An exciton in a polarizable monolayer

The Rytova–Keldysh attraction with screening length r₀ = 0.5 is v = ∫₀^∞ e^(−t) dt/√(r² + 0.25t²). In excitonic units the relative motion in the continuum plane has H = −½∇² + V, with V = −v. Enclose E, the third level with angular momentum m = 1.

Bounds are rounded outwards (lower ones down, upper ones up), and coefficients so as to lower each tangent and raise the parabola. Gaps and percentages come from the printed numbers.

On radial functions, with measure r dr, H = −½(d²/dr² + (1/r)d/dr) + 0.5/r² + V. Near 0, v ≈ 2 ln(0.5615/r) + 4r, and far out v ≈ 1/r − 0.25/r³. Since V ≥ −1/r, the Coulomb level with two nodes, n = 7/2, gives E ≥ −1²/(2·3.5²) = −2/49. V is convex in 1/r, so it lies above its tangent at r = 12, −0.00029 − 0.995/r. Hence E ≥ −0.00029 − 0.995²/(2·3.5²) ≥ −0.0407. V is concave in r², so it lies below the parabola −0.04052 + 0.000009866r² that touches at r = 37. Its frequency is ω = √0.000019732, so E ≤ −0.04052 + 6ω ≤ −0.01386.

Some values, each from the unrounded v:
r | r·v | V | tangent | parabola
0.6 | 0.793 | −1.32 | −1.66 | −0.0405
2 | 0.955 | −0.477 | −0.498 | −0.0405
5 | 0.991 | −0.198 | −0.199 | −0.0403
9 | 0.997 | −0.111 | −0.111 | −0.0397
10 | 0.998 | −0.0998 | −0.0998 | −0.0395
20 | 0.999 | −0.0500 | −0.0500 | −0.0366
30 | 1.00 | −0.0333 | −0.0335 | −0.0316
50 | 1.00 | −0.0200 | −0.0202 | −0.0159
90 | 1.00 | −0.0111 | −0.0113 | 0.0394

Temple's E ≥ ⟨H⟩ − variance/(ρ − ⟨H⟩) needs a floor ρ under all but three levels of m = 1. The tangent at r = 20, with n = 9/2, gives −0.00007 − 0.9982²/(2·4.5²) ≥ −0.02468. That is used as ρ.

Lehmann's and Ritz's bounds from r (1 + αr)exp(−αr), with a geometric sequence of α chosen afresh in each row. The moments (uncertified) are Ritz's, and the variance is that of the mixture with the highest Temple bound. Gaps are relative to the binding at the best upper bound.
functions | first α | ratio | ⟨r⟩ | ⟨v⟩ | variance | lower | upper | gap/binding | seconds, given the α
3 | 0.15 | 2 | 24.3 | 0.0530 | 9.5e-5 | −0.0448 | −0.0364 | 0.22 | 0.02
4 | 0.2 | 1.2 | 20.0 | 0.0631 | 6.6e-5 | −0.0414 | −0.0368 | 0.12 | 0.02
5 | 0.2 | 1.2 | 19.2 | 0.0719 | 6.0e-5 | −0.0407 | −0.0381 | 0.067 | 0.03
7 | 0.2 | 1.5 | 19.5 | 0.0743 | 9.0e-6 | −0.03916 | −0.03876 | 0.010 | 0.03
10 | 0.1 | 1.5 | 18.9 | 0.0758 | 2.2e-6 | −0.038964 | −0.038914 | 0.0013 | 0.04
14 | 0.2 | 1.3 | 18.9 | 0.0757 | 6.0e-8 | −0.0389189 | −0.0389161 | 7.2e-5 | 0.06
19 | 0.1 | 1.3 | 18.9 | 0.0757 | 3.2e-9 | −0.03891656 | −0.03891633 | 5.9e-6 | 0.07

So −0.03891656 ≤ E ≤ −0.03891633. Half of the variance comes from r < 3.5 with three functions, and from r < 0.045 with 19. Relative to the binding energy, the earlier lower bounds fall short of the best upper one by 4.9% (Coulomb) and 4.6% (tangent). With reduced mass 0.2 and mean permittivity 6, the units are 1.59 nm and 151 meV, and the binding is about 5.88 meV.

Varying r₀:
r₀ | tangent | parabola | lower | upper
0.175 | −0.04081 | −0.01387 | −0.040337 | −0.040334
0.35 | −0.04076 | −0.01387 | −0.039579 | −0.039573
0.5 | −0.0407 | −0.01386 | −0.038917 | −0.038916
0.7 | −0.04057 | −0.01386 | −0.038087 | −0.038084
1.4 | −0.03991 | −0.01383 | −0.035628 | −0.035624